Weighted cluster bounds for the Hubbard model of poly(2,6-azulenylene)

An infinite chain of C10H6 units is modelled by one π orbital on each of the sites A, B, C, D, E, F, G, L, M, O (carbon). Each cell's bonds, with the far end's cell offset in brackets, are of seven types:
  α: A–B, A–C, with t = 2.4
  β: B–D, C–E, with t = 2.4
  γ: D–F, E–G, with t = 2.4
  δ: F–L, G–M, with t = 2.4
  ζ: L–O, M–O, with t = 2.4
  θ: D–E, with t = 2.2
  ι: O–A(1), with t = 2.2
Coordination numbers are 3 for A, D, E and O, and 2 for B, C, F, G, L and M.

  H = −Σ_bonds t T_ij + Σ_sites (U/2) q_i²,

with T_ij = Σ_σ (c†_iσ c_jσ + h.c.) and q_i = n_i − 1. Here U = 6. Energies are in eV. There is n = 1 electron per site, and e is the ground-state energy per site. How well do clusters of 2 to 7 sites, and stars, bound e from below?

Bounds are rounded outwards (lower ones down, upper ones up), and levels are rounded down unless marked “about”. Unless stated otherwise, gaps and percentages come from the printed numbers.

Single bonds. Sharing each site's terms equally among its bonds writes H as a sum of two-site operators h.
  α, 2 per cell (1 = A, 2 = B): h = −2.4 T_12 + q_1² + 1.5 q_2². Its lowest level, with two electrons, is −3.7101.
  β, 2 per cell (1 = B, 2 = D): h = −2.4 T_12 + 1.5 q_1² + q_2². Its lowest level, with two electrons, is −3.7101.
  γ, 2 per cell (1 = D, 2 = F): the same h as α.
  δ, 2 per cell (1 = F, 2 = L): h = −2.4 T_12 + 1.5(q_1² + q_2²). Its lowest level, with two electrons, is 1.5 − 0.3√281 ≥ −3.5290.
  ζ, 2 per cell (1 = L, 2 = O): the same h as β.
  θ, 1 per cell (1 = D, 2 = E): h = −2.2 T_12 + (q_1² + q_2²). Its lowest level, with two electrons, is 1 − 0.2√509 ≥ −3.5123.
  ι, 1 per cell (1 = O, 2 = A): the same h as θ.
The minima add, so e ≥ [2 × (−3.7101) + 2 × (−3.7101) + 2 × (−3.7101) + 2 × (−3.529) + 2 × (−3.7101) − 3.5123 − 3.5123]/10 ≥ −4.3764.

Stars. Give each site its own terms and half of each of its bonds. Its neighbours then enter through a single orbital 2, with hopping ½√(Σt²).
  A: Σt² = 2 × 2.4² + 2.2², so h = −√4.09 T_12 + 3 q_1², with lowest level 1.5 − 0.1√1861 ≥ −2.8140 at N = 2.
  B and C: Σt² = 2 × 2.4², so h = −√2.88 T_12 + 3 q_1², with lowest level 1.5 − 0.9√17 ≥ −2.2108 at N = 2.
  D and E: Σt² = 2 × 2.4² + 2.2², so h = −√4.09 T_12 + 3 q_1², with lowest level 1.5 − 0.1√1861 ≥ −2.8140 at N = 2.
  F and G: Σt² = 2 × 2.4², so h = −√2.88 T_12 + 3 q_1², with lowest level 1.5 − 0.9√17 ≥ −2.2108 at N = 2.
  L and M: Σt² = 2 × 2.4², so h = −√2.88 T_12 + 3 q_1², with lowest level 1.5 − 0.9√17 ≥ −2.2108 at N = 2.
  O: Σt² = 2 × 2.4² + 2.2², so h = −√4.09 T_12 + 3 q_1², with lowest level 1.5 − 0.1√1861 ≥ −2.8140 at N = 2.
So e ≥ [−2.8140 + 2 × (−2.2108) + 2 × (−2.8140) + 2 × (−2.2108) + 2 × (−2.2108) − 2.8140]/10 ≥ −2.4521.

Upper bounds come from trial states. Uncorrelated sites, filled at random so as to minimize just the on-site terms, have energy 0. A Hartree–Fock state (local spins up to 0.22, hardly any net spin) gives e ≤ −1.7880. Matrix-product states of bond dimension 16, 40 and 100 give e ≤ −1.9097, −1.9917 and −2.0053. A gap is the distance from a lower bound to −2.0053, relative to the energy 2.0053 gained over the uncorrelated sites.

Anderson's clusters. Averaging a ground state over the lattice's symmetries keeps its energy and gives equivalent terms equal means. The equivalent sites are B ~ C, D ~ E, F ~ G and L ~ M. So if a cluster operator h has the same total coefficient, for each type of term, as one cell of H − μ Σ q_i, then 10e = ⟨h⟩, which is at least the lowest level λ of h over all sectors of particle number and Sᶻ. Each bound has its own best μ, and a cluster's means refer to a mixture of the lowest states of h with the right density. Several clusters (I, II, …) may share h, and then their λ add. In equal sharing, each of them counts once for every symmetric copy that it has per cell. The table gives the lower bound on e when each total is shared equally, and when the shares are optimized. Sites are named by position, so B1 is site B of cell 1.
row | sites | shape | bonds | largest sector | equal weights | optimized | gap | seconds
(a) | A0 B0 D0; D0 F0 L0; L0 O0 A1; B0 D0 E0 | path; path; path; path | 1α 1β; 1γ 1δ; 1ζ 1ι; 1β 1θ | 9 | −3.0359 | −2.8870 | 44% | 0.3
(b) | B0 D0 E0 F0; F0 L0 O0 A1; A0 B0 C0 D0 | star; path; path | 1β 1γ 1θ; 1δ 1ζ 1ι; 2α 1β | 36 | −2.7949 | −2.5840 | 29% | 0.7
(c) | B0 D0 E0 F0; F0 L0 O0 A1; O0 A1 B1 C1 | star; path; star | 1β 1γ 1θ; 1δ 1ζ 1ι; 2α 1ι | 36 | −2.6870 | −2.4654 | 23% | 0.6
(d) | A0 B0 D0 E0 F0; F0 L0 M0 O0 A1; O0 A1 B1 C1 D1 | tree; tree; tree | 1α 1β 1γ 1θ; 1δ 2ζ 1ι; 2α 1β 1ι | 100 | −2.8295 | −2.3857 | 19% | 1
(e) | B0 D0 E0 F0 L0; L0 M0 O0 A1 B1; O0 A1 B1 C1 D1 | tree; tree; tree | 1β 1γ 1δ 1θ; 1α 2ζ 1ι; 2α 1β 1ι | 100 | −2.6849 | −2.4211 | 21% | 1
(f) | A0 B0 D0 E0 F0 L0; L0 M0 O0 A1 B1 C1; D0 F0 G0 L0 M0 O0 | tree; tree; path | 1α 1β 1γ 1δ 1θ; 2α 2ζ 1ι; 1γ 2δ 2ζ | 400 | −2.5780 | −2.3013 | 15% | 4
(g) | A0 B0 D0 E0 F0 L0; L0 M0 O0 A1 B1 C1; F0 G0 L0 M0 O0 A1 | tree; tree; tree | 1α 1β 1γ 1δ 1θ; 2α 2ζ 1ι; 2δ 2ζ 1ι | 400 | −2.5006 | −2.3008 | 15% | 3
(h) | A0 B0 D0 E0 F0 L0 O0; F0 L0 M0 O0 A1 B1 C1 | tree; tree | 1α 1β 1γ 1δ 1ζ 1θ; 2α 1δ 2ζ 1ι | 1225 | −2.4763 | −2.2372 | 12% | 5
With equal weights (d) loses to some smaller cluster. Optimized, (c) with 4 sites beats every equal-weight row.

Number the sites as listed, from 1. Row (c) has bonds β 12, γ 24, θ 23 in I, δ 12, ζ 23, ι 34 in II and α 23 24, ι 12 in III. In its certificate, at μ = 0, h is the sum over rows of the coefficient times the average of the operators.
operators | equal share | mean at equal shares (uncertified) | optimized coefficient, rounded
T_ij on ι bonds, total −2.2:
  II: T_34 | 2/3 | 1.29 | −0.61
  III: T_12 | 1/3 | 0.39 | −1.59
q_i² on A, total 3:
  II: q_4² | 2/3 | 0.20 | −0.3
  III: q_2² | 1/3 | 0.42 | 3.3
q_i² on B and C, total 6:
  I: q_1² | 1/2 | 0.26 | 3.21
  III: q_3², q_4² | 1/2 | 0.27 | 2.79
q_i² on D and E, total 6:
  I: q_2² | 1/2 | 0.41 | 6.13
  I: q_3² | 1/2 | 0.06 | −0.13
q_i² on F and G, total 6:
  I: q_4² | 1/2 | 0.26 | 2.36
  II: q_1² | 1/2 | 0.29 | 3.64
q_i² on O, total 3:
  II: q_3² | 2/3 | 0.34 | 3.18
  III: q_1² | 1/3 | 0.03 | −0.18
The terms that leave no choice add −4.8 T_12 − 4.8 T_24 − 2.2 T_23 on I; −4.8 T_12 − 4.8 T_23 + 6 q_2² on II; −4.8(T_23 + T_24)/2 on III.
With 0, 1, 2, … electrons the lowest levels are about 11.57, −0.14, −8.35, −9.978, −9.979, −9.978, −8.35, −0.14, 11.57 on I; 12.52, 0.90, −7.39, −9.359, −9.356, −9.359, −7.39, 0.90, 12.52 on II; 5.91, −0.22, −4.45, −5.320, −5.319, −5.320, −4.45, −0.22, 5.91 on III. The proved minima give e ≥ [−9.9791 − 9.3586 − 5.3204]/10 ≥ −2.4659. A separate certificate, not shown, has less rounded coefficients, and its own minima over all particle numbers give −2.4654. Equal weights let ⟨T_34⟩ in II exceed ⟨T_12⟩ in III by 0.90, and the optimum brings both to about 0.92.

Reweighting (c) gains 0.2216, or 33% of its gap at equal weights. By the unrounded bounds of separate runs, reweighting only q_i² gives 74% of that gain, only T_ij gives 17% and only q_i gives under 1%. Reweighting all but q_i² gives 17%, all but T_ij gives 74% and all but q_i gives over 99%.

The gap 0.4601 of (c) splits among the terms of H by the difference of their uncertified means:
term | coefficient per site | mean in the bound | in the best trial state | part of the gap
T_ij on α bonds | −0.48 | 1.183 | 1.100 | 0.040
T_ij on β bonds | −0.48 | 1.222 | 1.176 | 0.022
T_ij on γ bonds | −0.48 | 1.305 | 1.109 | 0.094
T_ij on δ bonds | −0.48 | 1.351 | 1.226 | 0.060
T_ij on ζ bonds | −0.48 | 1.282 | 1.095 | 0.090
T_ij on θ bonds | −0.22 | 0.643 | 0.571 | 0.016
T_ij on ι bonds | −0.22 | 0.921 | 0.715 | 0.045
q_i² on A | 0.3 | 0.371 | 0.356 | −0.005
q_i² on B and C | 0.6 | 0.233 | 0.331 | 0.059
q_i² on D and E | 0.6 | 0.366 | 0.350 | −0.010
q_i² on F and G | 0.6 | 0.262 | 0.332 | 0.042
q_i² on L and M | 0.6 | 0.348 | 0.324 | −0.014
q_i² on O | 0.3 | 0.288 | 0.358 | 0.021

Result: −2.2372 ≤ e ≤ −2.0053 eV, a gap of 12%. The lower bound comes from row (h), by a separate certificate that is not shown. The best mean-field energy found, −1.7880, is too high by 0.2173 to 0.4492.